Magnetization steps of spins 1/2 on a 10-site fragment of the simple cubic lattice

All 10 sites have spin s = 1/2. H = Σ J Sᵢ·Sⱼ over 13 bonds:
J = 1 on 1–2, 1–3, 2–5, 3–5, 4–5, 4–6, 4–8, 5–7, 5–9, 6–7, 7–10, 8–9, 9–10
Bound the lowest energy E(S) of each total spin. With M the total Sᶻ, which M are provably the ground state's in H − hM?

Bounds on E(S) are rounded outwards (lower ones down, upper ones up), and the largest ε is rounded up. Gaps, steps and percentages come from the printed numbers.

The polarized state has E(5) = 13×0.25 = 3.25. A magnon Σ uᵢS⁻ᵢ lowers this by ε if εuᵢ = Σⱼ J sⱼ(uᵢ − uⱼ). Here Σⱼ J sⱼ is 1 on {1,2,3,6,8,10}, 1.5 on {4,7,9} and 2.5 on {5}, which leads to ε(ε − 1)(ε − 2)(ε² − (5/2)ε + 5/4)²(ε³ − 5ε² + 6ε − 5/4) = 0. The largest ε is the top root of ε³ − 5ε² + 6ε − 5/4, just under 3.2935. Magnons are bosons whose hard cores and SᶻSᶻ repulsion (J > 0) only raise the energy, so E(5 − k) ≥ 3.25 − 3.2935k, and ε is the saturation field.

For S = 1, split H − (2/3)M into solvable pieces, whose minima add up to a lower bound. S(A) sums the spins on the sites A, and a ⊗ b → c gives the sizes of two spins and of their sum. M′ is a piece's own M:
  (1/3) S₄·S₆ − (1/3)M′ is least at 1/2 ⊗ 1/2 → 0: (1/3)×(−3/4) − (1/3)×0 = −1/4; likewise S₄·S₈, S₆·S₇, S₇·S₁₀, S₈·S₉ and S₉·S₁₀
  (1/3) S₁·S(2,3) is least at 1/2 ⊗ 1 → 1/2: (1/3)×(−1) = −1/3
  (2/3) S₄·S(5,6,8) is least at 1/2 ⊗ 3/2 → 1: (2/3)×(−5/4) = −5/6; likewise S₇·S(5,6,10) and S₉·S(5,8,10)
  (1/3) S₅·S(2,3,4,7,9) is least at 1/2 ⊗ 5/2 → 2: (1/3)×(−7/4) = −7/12
  (2/3) S(1,5)·S(2,3) − (2/3)M′ is least at 1 ⊗ 1 → 0: (2/3)×(−2) − (2/3)×0 = −4/3
Bonds in several pieces get their full J: 2/3 + 1/3 = 1 on 1–2, 2–5, 4–5, 4–6 (and bonds equivalent by symmetry). The pieces' fields total 2/3 on 1, 2, 3, 5; 2×1/3 = 2/3 on 4, 6…10. The sum is −6×1/4 − 1/3 − 3×5/6 − 7/12 − 4/3 = −25/4, so at M = S, E(S) ≥ −25/4 + (2/3)S.

A moment bound minimizes ⟨H⟩ requiring only ⟨O†O⟩ ≥ 0 for spin polynomials O of a given degree (at degree 3, scalars and vectors on connected sites), and that S² acts as S(S+1) in the moments used. From degree 2 it also uses two facts about a sector's lowest state: ⟨[H, Sᵢ·Sⱼ×Sₖ]⟩ = 0, and ⟨[O, [H, O]]⟩ ≥ 0 for O = Σ c Sᵢ·Sⱼ. At S = 1 the sizes are 14 (<0.1 s), 114 (<0.1 s) and 196 (0.1 s) moments. Certified bounds on E(S), with the pieces retuned for each S:
S | multiplets | magnons ≥ | pieces ≥ | degree 1 ≥ | degree 2 ≥ | degree 3 ≥ | trial ≤
4 | 9 | −0.044 | −0.139 | −5.307 | −0.044 | −0.044 | −0.043
3 | 35 | −3.337 | −2.635 | −7.144 | −2.074 | −2.033 | −2.029
2 | 75 | −6.631 | −4.536 | −8.483 | −3.682 | −3.629 | −3.614
1 | 90 | −9.924 | −5.584 | −9.341 | −4.841 | −4.805 | −4.800
0 | 42 | −13.218 | −5.750 | −9.751 | −5.257 | −5.254 | −5.253

Relative to the spectrum's width, about 3.25 + 5.253 = 8.503, the worst gaps to the trial energies are 94% for magnons (at S = 0), 11% for pieces (at S = 2), 62% for degree 1 (at S = 4), 0.80% for degree 2 (at S = 2) and 0.18% for degree 3 (at S = 2).

M = S is lowest wherever its trial energy − hS is below the lower bound − hS′ of every other spin S′. That proves these steps below saturation:
  M = 0 between h = 0 and −4.805 + 5.253 = 0.448
  M = 1 between h = −4.8 + 5.254 = 0.454 and −3.629 + 4.8 = 1.171
  M = 2 between h = −3.614 + 4.805 = 1.191 and −2.033 + 3.614 = 1.581
  M = 3 between h = −2.029 + 3.629 = 1.6 and −0.044 + 2.029 = 1.985
  M = 4 between h = −0.043 + 2.033 = 1.99 and 3.25 + 0.043 = 3.293
The widest of these, at 4/5 of the full M, spans 40% of the saturation field. The graph is bipartite, so Lieb–Mattis gives S = 0 at h = 0 without any numerics.